Free energy of the spin-½ transverse-field Ising ferromagnet on the square–octagon lattice with two types of bond at T = 2

The infinite square–octagon lattice has sites A, B, C and D in each cell (x,y). With a bare letter meaning cell 0, the bonds of type 1 are the translates of A–B, A–C, B–D and C–D; those of type 2 are the translates of A–D(0,−1) and B–C(−1,0). Each site has Pauli matrices X, Y, Z, and H is the sum of −XᵢXⱼ over bonds of type 1, −(1/4) XᵢXⱼ over bonds of type 2 and −(1/2) Zᵢ over sites. Bound f = −T ln tr e^(−H/T) per site.

Bounds are rounded outwards (lower ones down, upper ones up). Gaps and their scale Δ come from the printed numbers, and Δ is rounded up.

Cover the lattice with copies of a tile of N sites. The product of their Gibbs states gives Nf ≤ −T ln tr e^(−H_tile/T) + ⟨cut bonds⟩ (Gibbs–Bogoliubov). For a lower bound, put bonds related by H's symmetries in one class, and divide each coupling in the tile by the share of its class that the tiles keep. H is then the mean of that tiling's symmetric images, and as f is concave in H, Nf is at least the scaled tile's free energy.

The tile 1 = A, 2 = B, 3 = C, 4 = D has these levels.
even number of ↓: the characteristic polynomial has the factor E⁴ − 20E² + 32, and the levels are −4.272, −1.324, 0 (×4), 1.324, 4.272
odd number of ↓: −2 − √5, −1 (×2), 2 − √5, −2 + √5, 1 (×2), 2 + √5
With them unrounded, the trace is e^(2.14) + e^(2.12) + e^(0.66) + 2e^(1/2) + e^(0.12) + … ≈ 30.00, and the cut bonds average zero, so f ≤ −1.7005. It lacks a class of bond, and so gives no lower bound.

These are the bounds from the tiles found to keep the most squared coupling, with times that leave out that search.
N | bonds kept | f ≥ | f ≤ | time
4 | 4 of 6 | – | −1.7005 | 0.01 s
8 | 9 of 12 | −1.7297 | −1.7024 | 0.05 s

Now order the sites by y, then x, then letter. Give each a shield, a few earlier sites, and let h be its bonds to earlier sites plus its field. By strong subadditivity, f is at least the mean over sites of ⟨h⟩ − T[S(site and shield) − S(shield)]. Each term alone is at least −T ln λmax(R), where R is e^(−h/T) traced over the site.
A has the earlier neighbour D(0,−1), and R = 2.079. Its shield then grows by C(−1,0), D(1,−1), D(−1,0).
B has the earlier neighbours A, C(−1,0), and R has eigenvalues 2.207 (×2), 2.470 (×2). Its shield then grows by D(1,−1), D(−1,0).
C has the earlier neighbour A, and R = 2.321. Its shield then grows by B, D(1,−1), D(2,−1).
D has the earlier neighbours C, B, and R has eigenvalues 2.063 (×2), 3.160 (×2). Its shield then grows by D(−1,0), D(−2,0).
So −(1/2) ln(2.079 × 2.470 × 2.321 × 3.160) gives f ≥ −1.82. The Markov entropy decomposition instead minimizes that mean over density matrices that agree wherever their images under H's symmetries overlap, with shields grown to k sites. Its gap to the best tiling's f ≤ −1.7024 is given relative to Δ = 0.323, the most that the best lower bound lets f lie below −T ln 2.
k | unknown averages | f ≥ | gap/Δ | time
1 | 25 | −1.7618 | 18% | 0.2 s
2 | 35 | −1.7120 | 3.0% | 0.2 s
3 | 204 | −1.7084 | 1.9% | 0.5 s
4 | 905 | −1.7083 | 1.8% | 3 s

These are some uncertified averages in the density matrices that attain those bounds, with a dash where none of them holds the sites.
average | k = 1 | k = 2 | k = 4
⟨XX⟩ on A, B | 0.564 | 0.521 | 0.518
⟨XX⟩ on A, D(0,−1) | 0.237 | 0.179 | 0.123
⟨Z⟩ on A | 0.194 | 0.204 | 0.205
⟨XX⟩ on A, C(−1,0) | 0.414 | 0.178 | 0.067
⟨XX⟩ on D(0,−1), C(−1,0) | – | 0.958 | 0.027
⟨XX⟩ on C, B | 0.962 | 0.394 | 0.390

For comparison, the high-temperature series −T ln 2 − (41/64)T⁻¹ − (463/6144)T⁻³ is no bound. It is set beside the bounds on f here.
T | k = 3 ≥ | tiles ≤ | series
8 | −5.626 | −5.623 | −5.625
4 | −2.934 | −2.930 | −2.934
2 | −1.709 | −1.702 | −1.716
1 | −1.282 | −1.267 | −1.409
1/2 | −1.193 | −1.157 | −2.231